Spectral gap of a quantum graph with nine vertices and 15 wires

The wires are AB, AC, AG, BE, BH, CD, CE, DG, FI, GH of length 1; AH, DE, DF, EG, FH of length 3. The Hamiltonian is −d²/dx², with ψ continuous and outgoing slopes that add up to zero at each vertex, so λ₁ = 0. Bound the gap λ₂. Does deleting a wire raise it or lower it?

Bounds are rounded outwards (lower ones down, upper ones up). Percentages and ratios come from the printed bounds.

Cutting FI disconnects the graph, so rearrangement compares it only with an interval of the same length 25 (Nicaise): λ₂ ≥ π²/625 ≥ 0.0157.

From above, take ψ linear on each wire, with A = −3, B = −3, C = −3, D = −1, E = −3, F = 11, G = −2, H = −1, I = 12.

wire | ℓ | ∫ψ′² | ∫ψ | ∫ψ²
AB | 1 | 0 | −3 | 9
AC | 1 | 0 | −3 | 9
AG | 1 | 1 | −5/2 | 19/3
AH | 3 | 4/3 | −6 | 13
BE | 1 | 0 | −3 | 9
BH | 1 | 4 | −2 | 13/3
CD | 1 | 4 | −2 | 13/3
CE | 1 | 0 | −3 | 9
DE | 3 | 4/3 | −6 | 13
DF | 3 | 48 | 15 | 111
DG | 1 | 1 | −3/2 | 7/3
EG | 3 | 1/3 | −15/2 | 19
FH | 3 | 48 | 15 | 111
FI | 1 | 1 | 23/2 | 397/3
GH | 1 | 1 | −3/2 | 7/3
all | 25 | 111 | 1/2 | 455

With its mean removed, λ₂ ≤ 111/(455 − (1/2)²/25) = 11100/45499 ≤ 0.2440.

On all such functions, ∫ψ′² − 0.21∫ψ² has the diagonal (2.913, 2.79, 2.79, 2.107, 2.107, 1.177, 2.913, 2.107, 0.93) and the off-diagonals −1.035 for ℓ = 1 and −0.4383 for ℓ = 3. Of its pivots 2.91, 2.42, 2.37, 1.65, 0.507, 0.933, −4.28, 4.88, 0.087, one is negative, so these functions' gap exceeds 0.21. The rest of a general ψ vanishes at the vertices, adds its energy without a cross term, and costs at least π²/9. By Cauchy–Schwarz, 1/λ₂ ≤ 1/0.21 + 9/π², so λ₂ ≥ 0.1762. Dividing the wires into equal elements, the same two arguments give:

length | nodes | lower | upper | width/upper | time
1 | 19 | 0.2169 | 0.2219 | 2.3% | 2 ms
1/2 | 44 | 0.2176 | 0.2189 | 0.59% | 4 ms
1/4 | 94 | 0.21777 | 0.21808 | 0.14% | 9 ms
1/8 | 194 | 0.217816 | 0.217892 | 0.035% | 30 ms

On a wire of length ℓ, a solution of energy k² is fixed by its end values, which allows an exact count. The number of levels below k² is Σ⌊kℓ/π⌋ plus the number of negative Gaussian pivots of the vertex matrix with diagonal Σ cot kℓ and off-diagonals −1/sin kℓ.

Here every kℓ is below π, so only the pivots count.

k | pivots, A to I | count
0.46672 | 6.13, 5.15, 5.02, 3.33, 0.648, 1.36, −30.6, 8.04, 1.7×10⁻⁵ | 1
0.46673 | 6.13, 5.15, 5.02, 3.33, 0.648, 1.36, −30.6, 8.04, −6.0×10⁻⁵ | 2

The count alone gives 0.2178275 ≤ λ₂ ≤ 0.2178369, and its lower bound is 14 times the first one.

Deleting a wire removes both a connection and some length. The same count is repeated for each wire that lies on a loop.

deleted | trial ψ at its vertices | new λ₂ ≥ | new λ₂ ≤ | change of midpoint
DF | −1, 11 | 0.14646 | 0.14647 | −33%
FH | 11, −1 | 0.14795 | 0.14796 | −32%
AH | −3, −1 | 0.21921 | 0.21922 | +0.63%
BH | −3, −1 | 0.20001 | 0.20002 | −8.2%
CD | −3, −1 | 0.20284 | 0.20285 | −6.9%
DE | −1, −3 | 0.22025 | 0.22026 | +1.1%
AG | −3, −2 | 0.21871 | 0.21873 | +0.41%
DG | −1, −2 | 0.20752 | 0.20753 | −4.7%
EG | −3, −2 | 0.23067 | 0.23068 | +5.9%
GH | −2, −1 | 0.20594 | 0.20595 | −5.5%
AB | −3, −3 | 0.22079 | 0.22080 | +1.4%
AC | −3, −3 | 0.22098 | 0.22100 | +1.4%
BE | −3, −3 | 0.21661 | 0.21662 | −0.56%
CE | −3, −3 | 0.21869 | 0.21870 | +0.40%

Among these, the largest rise is 5.9%, for EG, and the largest fall is 33%, for DF.